The Hartree–Fock weight in triplet H₂CMg, from energy moments

H₂CMg is planar (yz), with C–Mg in that order along the twofold axis z. It has C–H = 1.10 Å, C–Mg = 2.09 Å and ∠HCMg = 125°. Ĥ is the Coulomb Hamiltonian of 8 electrons (12 more are frozen) in 8 orbitals: 5a₁² 2b₂² 6a₁² 7a₁¹ 2b₁¹ of Hartree–Fock (ROHF) in cc-pVDZ, and the lowest 3 of the 5 virtual combinations closest to the ANO-RCC-MB space. Its rounded integrals define a finite-basis problem, not the continuum one. Energies are in mEh, with totals counted from E(ROHF) = −238.566 Eh. The spin-averaged Fock levels are 5a₁ −825 (57% on C), 2b₂ −512 (54% on C), 6a₁ −400 (68% on C), 7a₁ −106 (95% on Mg), 2b₁ −85 (91% on C), 3b₂ 85 (99% on Mg), 3b₁ 123 (91% on Mg) and 8a₁ 273 (71% on Mg). Percentages are uncertified weights of orbitals on sets of like atoms and, below, of vectors in excitations i → a of the ROHF determinant (only the largest are listed).

ψ is the lowest of 592 ³B₁ states (in C₂v), with energy E₀. Bound w = |⟨Φ|ψ⟩|², for the ROHF determinant Φ, from its Lanczos coefficients a_k (diagonal) and b_k, which encode its energy moments, and a sharp floor under the second level. Bounds are rounded outwards. Widths are taken from the printed bounds; other table entries, intermediate steps and diagnostics use unrounded values.

As exceptions, (V/D)², the share of the variance and the share of the slack come from the printed numbers.

The second ³B₁ level (56% 6a₁ → 7a₁), rounded down, is β = 131. A verified Cholesky factorization of Ĥ − β plus a rank-one term proves that only ψ lies below it (this step needs the whole matrix, and is not timed below). So w is Φ's whole weight below 131. These are the heaviest excitations in ψ, each with the norm V and mean energy D of its part of ĤΦ, and the first-order weight (V/D)² (all uncertified):
excitation | coupling V | energy D | (V/D)² | weight in ψ
6a₁ → 8a₁ | 23 | 388 | 0.0035 | 0.0062
6a₁ → 7a₁ | 0 | – | 0 | 0.0049
6a₁ 7a₁ → 3b₂² | 16 | 386 | 0.0017 | 0.0032
6a₁ 2b₁ → 3b₁ 8a₁ | 36 | 748 | 0.0023 | 0.0031
6a₁² → 8a₁² | 46 | 860 | 0.0029 | 0.0029

Their V² make up 35% of the variance, b₁² = 109.26². With a₁ = 0, Cantelli's inequality gives w ≥ 131²/(131² + 109.26²) ≈ 0.589. Next, a₂ = 975.18, so the Ritz values are 487.59 ∓ √(487.59² + 109.26²) = −12.09 and 987.27. As E₀ is below the first, averaging (Ĥ − 987.27)² in Φ gives w ≤ (109.26² + 987.27²)/999.36² ≈ 0.988 (Gauss). For the other side, the pivots of the Lanczos matrix minus β start from d₁ = −131, with d₂ = 975.18 − 131 + 109.26²/131 = 935.3. Closing the chain with a* = β + b₂²/d₂ = 131 + 464.40²/935.3 = 361.6 makes β an eigenvalue, with the levels −26.7, 131 and 1232.5 (Gauss–Radau) and the lowest eigenvector (1, −0.2447, 0.2926). No spectrum with these moments has less weight below β (Chebyshev–Markov–Stieltjes), so w ≥ 1/(1 + 0.2447² + 0.2926²) ≈ 0.872.

Repeating this for 10 steps (2 ms to find a_k and b_k), the lowest levels also enclose E₀ (Lehmann, Ritz). The last column uses the uncertified w = 0.96280:
k | a_k | b_k | d_k | a* | E₀ ≥ | E₀ ≤ | w ≥ | w ≤ | width/(1 − w)
1 | 0 | 109 | −131 | 40 | −91.2 | 0 | 0.589 | 1 | 11
2 | 975 | 464 | 935 | 362 | −26.8 | −12.0 | 0.872 | 0.988 | 3.1
3 | 1267 | 712 | 905 | 691 | −19.4 | −14.5 | 0.932 | 0.981 | 1.3
4 | 1757 | 1067 | 1066 | 1200 | −17.7 | −15.4 | 0.948 | 0.976 | 0.75
5 | 2482 | 1359 | 1282 | 1571 | −17.1 | −15.9 | 0.955 | 0.972 | 0.46
6 | 2975 | 1569 | 1404 | 1883 | −16.87 | −16.19 | 0.958 | 0.970 | 0.32
7 | 3507 | 1725 | 1624 | 1964 | −16.75 | −16.36 | 0.9601 | 0.9669 | 0.18
8 | 3592 | 1559 | 1628 | 1623 | −16.68 | −16.47 | 0.9612 | 0.9653 | 0.11
9 | 3059 | 1661 | 1436 | 2053 | −16.65 | −16.53 | 0.9618 | 0.9644 | 0.070
10 | 3580 | 1667 | 1527 | 1951 | −16.631 | −16.567 | 0.9621 | 0.9637 | 0.043

At k = 3, 63% of the slack is in the lower bound, whose spectrum puts 0.057 at 131. The true second level has 0.0081, and the heaviest excited levels have 0.0081 at 132 (56% 6a₁ → 7a₁), 0.0094 at 166 (68% 2b₁ → 3b₁) and 0.0017 at 514 (44% 6a₁ 2b₁ → 7a₁ 3b₁), uncertified. Lowering β to 57 or 13 would leave w ≥ 0.825 or 0.443. Knowing E₀ = −16.60 would give Eckart's w ≥ 131/147.60 ≈ 0.887, and Gordon's w ≤ 1/(1 + (16.60/109.26)²) ≈ 0.978, and then [0.949, 0.970] at k = 2, [0.9586, 0.9664] at k = 3 and [0.9609, 0.9646] at k = 4.

Varying C–Mg, with new orbitals each time:
C–Mg | b₁ | a₂ | b₂ | β | w ≥ (Cantelli) | w at k = 2 | w later | heaviest excitation
1.80 Å | 103 | 1094 | 501 | 165 | 0.719 | [0.922, 0.992] | [0.9733, 0.9768] at k = 7 | 0.31% 6a₁ → 8a₁
2.09 Å | 109 | 975 | 464 | 131 | 0.589 | [0.872, 0.988] | [0.9612, 0.9653] at k = 8 | 0.62% 6a₁ → 8a₁
2.40 Å | 115 | 820 | 432 | 89 | 0.376 | [0.747, 0.982] | [0.9313, 0.9344] at k = 11 | 1.6% 6a₁ → 8a₁
2.80 Å | 121 | 623 | 401 | 40 | 0.099 | [0.405, 0.967] | [0.8352, 0.8398] at k = 14 | 5.2% 6a₁ → 7a₁

So w falls at each step from 1.80 Å to 2.80 Å.